Sharing out the kinetic energy in H₈⁷⁺ as a piece of the triangular lattice

Nuclei 1–8, each of charge 1, are fixed in the xy plane at (0,3), (2,1), (2,3), (3,0), (3,2), (4,1), (4,3) and (6,3), with x in units of 0.6 and y in units of 0.6√3. An electron in ℝ³, at distances r₁, …, r₈ from them, has H = −½Δ − 1/r₁ − … − 1/r₈ in atomic units. How well do fragments of fewer than 8 nuclei bound its ground energy E from below?

Bounds are rounded outwards (lower ones down, upper ones up). Gaps, and the percentages of them closed, come from the printed bounds.

The point group C₂v makes the sites within {1,8}, {2,6} and {3,7} equivalent. The distances are
site | to 1 | to 2 | to 3 | to 4 | to 5 | to 6 | to 7 | to 8
1 | 0 | 2.4 | 1.2 | 3.6 | 2.08 | 3.17 | 2.4 | 3.6
2 | 2.4 | 0 | 2.08 | 1.2 | 1.2 | 1.2 | 2.4 | 3.17
3 | 1.2 | 2.08 | 0 | 3.17 | 1.2 | 2.4 | 1.2 | 2.4
4 | 3.6 | 1.2 | 3.17 | 0 | 2.08 | 1.2 | 3.17 | 3.6
5 | 2.08 | 1.2 | 1.2 | 2.08 | 0 | 1.2 | 1.2 | 2.08

If H is an average of Hamiltonians with charges on fewer sites, E is at least the average of their ground energies, since H's ground state is a trial state for each of these fragments. If each fragment's weight is shared among its images under C₂v, it's enough to match the total charges 2 on {1,8}, 2 on {2,6}, 2 on {3,7}, 1 on {4} and 1 on {5}. Single atoms do best with charge 8 each and the weights 1/4, 1/4, 1/4, 1/8 and 1/8, which gives E ≥ −32. For more sites, a search with linear programs picks weights, and charges in steps of 0.5. Beyond pairs it skips some sets of sites, favouring the most spread out. Pairs are certified in spheroidal coordinates, larger fragments by Birman–Schwinger.

With nearest-neighbour pairs:
−½Δ − 4/r₁ − 4/r₃ (sites 1.2 apart) ≥ −11.79, weight 1/2
−½Δ − 4/r₂ − 4/r₄ (sites 1.2 apart) ≥ −11.79, weight 1/4
−½Δ − 4/r₂ − 4/r₅ (sites 1.2 apart) ≥ −11.79, weight 1/4
The charges add up: (1/2)(4) = 2 on {1,8}; (1/4)(4) + (1/4)(4) = 2 on {2,6}; (1/2)(4) = 2 on {3,7}; (1/4)(4) = 1 on {4}; (1/4)(4) = 1 on {5}. So E ≥ −(1/2)(11.79) − (1/4)(11.79) − (1/4)(11.79) ≥ −11.79.

With all pairs:
−½Δ − 4/r₁ − 4/r₅ (sites 2.08 apart) ≥ −9.96, weight 1/4
−½Δ − 4/r₁ − 4/r₆ (sites 3.17 apart) ≥ −9.27, weight 1/4
−½Δ − 4/r₂ − 4/r₇ (sites 2.4 apart) ≥ −9.68, weight 1/4
−½Δ − 4/r₃ − 4/r₄ (sites 3.17 apart) ≥ −9.27, weight 1/4
The charges add up: (1/4)(4) + (1/4)(4) = 2 on {1,8}; (1/4)(4) + (1/4)(4) = 2 on {2,6}; (1/4)(4) + (1/4)(4) = 2 on {3,7}; (1/4)(4) = 1 on {4}; (1/4)(4) = 1 on {5}. So E ≥ −(1/4)(9.96) − (1/4)(9.27) − (1/4)(9.68) − (1/4)(9.27) ≥ −9.55.

With triples:
−½Δ − 2.5/r₁ − 2.5/r₂ − 2.5/r₇ (sites 2.4, 2.4, 2.4 apart) ≥ −5.40, weight 2/5
−½Δ − 2.5/r₁ − 2.5/r₄ − 2.5/r₅ (sites 3.6, 2.08, 2.08 apart) ≥ −5.60, weight 1/10
−½Δ − 3/r₁ − 3/r₄ − 3/r₅ ≥ −7.45, weight 1/4
−½Δ − 2.5/r₂ − 3/r₃ − 2.5/r₆ (sites 2.08, 1.2, 2.4 apart) ≥ −7.13, weight 1/8
−½Δ − 3/r₂ − 2.5/r₃ − 2.5/r₇ (sites 2.08, 2.4, 1.2 apart) ≥ −7.13, weight 1/8
The charges add up: (2/5)(2.5) + (1/10)(2.5) + (1/4)(3) = 2 on {1,8}; (2/5)(2.5) + (1/8)(5) + (1/8)(3) = 2 on {2,6}; (2/5)(2.5) + (1/8)(3) + (1/8)(5) = 2 on {3,7}; (1/10)(2.5) + (1/4)(3) = 1 on {4}; (1/10)(2.5) + (1/4)(3) = 1 on {5}. So E ≥ −(2/5)(5.40) − (1/10)(5.60) − (1/4)(7.45) − (1/8)(7.13) − (1/8)(7.13) ≥ −6.37.

With quadruples:
−½Δ − 2.5/r₁ − 2/r₂ − 2/r₆ − 2.5/r₇ (sites 2.4, 3.17, 2.4, 1.2, 2.4, 2.08 apart) ≥ −6.26, weight 1/2
−½Δ − 1.5/r₁ − 2/r₄ − 2/r₅ − 1.5/r₇ (sites 3.6, 2.08, 2.4, 2.08, 3.17, 1.2 apart) ≥ −5.01, weight 1/2
The charges add up: (1/2)(2.5) + (1/2)(1.5) = 2 on {1,8}; (1/2)(4) = 2 on {2,6}; (1/2)(2.5) + (1/2)(1.5) = 2 on {3,7}; (1/2)(2) = 1 on {4}; (1/2)(2) = 1 on {5}. So E ≥ −(1/2)(6.26) − (1/2)(5.01) ≥ −5.64.

All 8 nuclei together, with 11 Sturmian shells each, give −5.1168 ≤ E ≤ −5.1086 in 1.8 s. Gaps are measured from −5.1086.
fragments | site sets tried | lower | gap/(−E) | previous gap closed | added time
atoms | 5 | −32 | 526% | – | –
nearest-neighbour pairs | 6 | −11.79 | 131% | 75% | 0.2 s
all pairs | 16 | −9.55 | 87% | 34% | 0.5 s
triples | 14 | −6.37 | 25% | 72% | 21 s
quadruples | 13 | −5.64 | 10% | 58% | 24 s

By weight, the chosen pairs are 2.71 apart, against 2.15 over all 28 pairs. Searching again without one pair and its equivalents takes −9.55 to −9.62 for {2,7}, −9.61 for {1,5}, −9.61 for {1,6} and −9.61 for {3,4}. The pair bound lets each fragment choose its own state, with these uncertified moments:
state | ⟨−½Δ⟩ | ⟨1/r⟩ at 1,8 | ⟨1/r⟩ at 2,6 | ⟨1/r⟩ at 3,7 | ⟨1/r⟩ at 4 | ⟨1/r⟩ at 5
{1,5}, charges 4, 4 | 7.83 | 2.22 | – | – | – | 2.22
{1,6}, charges 4, 4 | 7.99 | 2.16 | 2.16 | – | – | –
{2,7}, charges 4, 4 | 7.93 | – | 2.20 | 2.20 | – | –
{3,4}, charges 4, 4 | 7.99 | – | – | 2.16 | 2.16 | –
all 8 | 1.1 | 0.483 | 0.873 | 0.831 | 0.540 | 1.34
On average they pay 7.94 of kinetic energy for 17.5 of attraction, where the real state pays 1.1 for 6.2.

The nuclei repel by at least 15.33, so the −11.79 from nearest-neighbour pairs, unlike the atoms' bound, puts this geometry above −0.5, the energy of hydrogen and 7 distant bare nuclei.